Lowest level of a polyomino of 17 squares with attractive walls

· · · A · B ·
C D E F G H I
J K L M N O ·
· · P · Q · ·

In the union of these 17 unit squares, a particle has the energy ∫|∇ψ|² + ∮αψ², so that ∂ψ/∂n + αψ = 0 on the boundary. Here α = −0.5 on every wall. Bound the lowest eigenvalue λ, in the continuum. Also bound s = ∫ψ² over the walls with α = −0.5, for the normalized ground state.

Bounds are rounded outwards (lower ones down, upper ones up). Gaps and the bounds on s come from the printed numbers.

A constant ψ gives λ ≤ (−0.5×26)/17 = −13/17. Along a straight run of squares, the energy per unit probability is at least the lowest level of an interval with the same length and end coefficients.

direction | runs | length | α at the ends | level ≥
along x | A, B, P, Q | 1 | −0.5, −0.5 | −1.090
along x | CDEFGHI | 7 | −0.5, −0.5 | −0.277
along x | JKLMNO | 6 | −0.5, −0.5 | −0.293
along y | AFM, BHO, ELP, GNQ | 3 | −0.5, −0.5 | −0.436
along y | CJ, DK | 2 | −0.5, −0.5 | −0.596
along y | I | 1 | −0.5, −0.5 | −1.090

No square's two runs are cheaper than A's, so slicing gives λ ≥ −1.526.

From above, try a piecewise bilinear ψ with these corner values:

 ·  ·  ·  6  6 19 18  ·
 2  1  1  3  4  8 12 20
 1  1  1  2  3  5 10 20
 2  1  2  2  4  6 10  ·
 ·  ·  4  4 10  9  ·  ·

Summed over A to Q, ∫|∇ψ|² = (40 + 472 + 4 + 0 + 16 + 12 + 82 + 160 + 496 + 4 + 4 + 4 + 16 + 30 + 124 + 24 + 132)/6 = 270 and ∫ψ² = (832 + 7540 + 58 + 36 + 118 + 330 + 940 + 2836 + 8896 + 58 + 58 + 112 + 280 + 744 + 2224 + 336 + 1956)/36 = 4559/6. The integral of ψ² is 6608/3 where α = −0.5. So λ ≤ −4988/4559 ≤ −1.094.

Hersch's method gives each shared edge its own number p, and adds p∫ψ² over that edge to the energy on one side and −p∫ψ² on the other, which changes nothing in total. Each square then separates into intervals with these Robin coefficients at their ends (α at walls), and λ is at least the lowest square's level. The table gives each interval's two coefficients and its ground state, with rounded constants and coordinates measured within the square, and adds up the exact levels, each rounded down.

square | x ends: ground state | y ends: ground state | level ≥
A | (−0.5, −0.5): cosh(1.04x − 0.52) | (0.73, −0.5): sinh(0.354y + 0.53) | −1.090 − 0.126 = −1.216
B | (−0.5, −0.5): cosh(1.04x − 0.52) | (0.73, −0.5): sinh(0.354y + 0.53) | −1.090 − 0.126 = −1.216
C | (−0.5, −0.01): cosh(0.777(1−x) − 0.013) | (−0.01, −0.5): cosh(0.777y − 0.013) | −0.604 − 0.604 = −1.208
D | (0.01, −0.49): cosh(0.757x + 0.013) | (−0.05, −0.5): cosh(0.798y − 0.063) | −0.574 − 0.638 = −1.212
E | (0.49, −0.73): cosh(0.805x + 0.71) | (0.04, −0.5): cosh(0.751y + 0.053) | −0.648 − 0.564 = −1.212
F | (0.73, −0.58): sinh(0.510x + 0.87) | (0, −0.73): cosh(0.973y) | −0.261 − 0.948 = −1.209
G | (0.58, −0.81): cosh(0.869x + 0.81) | (0.19, −0.5): cosh(0.671y + 0.29) | −0.755 − 0.451 = −1.206
H | (0.81, −0.73): sinh(0.706x + 1.3) | (0.38, −0.73): cosh(0.840y + 0.49) | −0.499 − 0.707 = −1.206
I | (0.73, −0.5): sinh(0.354x + 0.53) | (−0.5, −0.5): cosh(1.04y − 0.52) | −0.126 − 1.090 = −1.216
J | (−0.5, −0.03): cosh(0.788(1−x) − 0.038) | (−0.5, 0.01): cosh(0.766(1−y) + 0.013) | −0.621 − 0.588 = −1.209
K | (0.03, −0.56): cosh(0.811x + 0.037) | (−0.5, 0.05): cosh(0.745(1−y) + 0.067) | −0.659 − 0.556 = −1.215
L | (0.56, −0.51): sinh(0.481x + 1.3) | (−0.73, −0.04): cosh(0.988(1−y) − 0.041) | −0.232 − 0.977 = −1.209
M | (0.51, −0.72): cosh(0.787x + 0.77) | (−0.5, 0): cosh(0.772(1−y)) | −0.619 − 0.596 = −1.215
N | (0.72, −0.49): sinh(0.338x + 0.51) | (−0.73, −0.19): cosh(1.05(1−y) − 0.18) | −0.115 − 1.095 = −1.210
O | (0.49, −0.5): cosh(0.506x + 2.1) | (−0.5, −0.38): cosh(0.976(1−y) − 0.41) | −0.256 − 0.954 = −1.210
P | (−0.5, −0.5): cosh(1.04x − 0.52) | (−0.5, 0.73): sinh(0.354(1−y) + 0.53) | −1.090 − 0.126 = −1.216
Q | (−0.5, −0.5): cosh(1.04x − 0.52) | (−0.5, 0.73): sinh(0.354(1−y) + 0.53) | −1.090 − 0.126 = −1.216

Hence λ ≥ −1.216, set by A, B, I, P and Q. Subdividing tightens this. Each row below uses the optimal p on its grid for the lower bound, and Rayleigh–Ritz with piecewise biquadratic functions for the upper one. Graded parts grow as 1:3:5:… from both ends.

parts per side | numbers p | functions | lower | upper | gap/(−upper) | time
1 | 21 | 95 | −1.214 | −1.183 | 2.6% | 6 ms
2 equal | 110 | 325 | −1.198 | −1.186 | 1.0% | 10 ms
4 graded | 492 | 1193 | −1.1910 | −1.1879 | 0.26% | 30 ms
8 graded | 2072 | 4561 | −1.18897 | −1.18816 | 0.068% | 0.1 s
16 graded | 8496 | 17825 | −1.18842 | −1.18820 | 0.019% | 0.9 s

If α = −0.5 is changed to β, the old ground state shows that the new level is at most −1.18820 + (β + 0.5)s.

β | lower | upper | hence
−0.75 | −2.1243 | −2.1236 | s ≤ 3.75
−0.55 | −1.3592 | −1.3587 | s ≤ 3.42
−0.45 | −1.0269 | −1.0264 | s ≥ 3.22
−0.25 | −0.47539 | −0.47529 | s ≥ 2.85

The best biquadratic trial state has s = 3.32, with 17.0% along the right of I, 15.8% along the top of B, 12.5% along the top of I, 11.8% along the right of B and 42.9% along the other 18.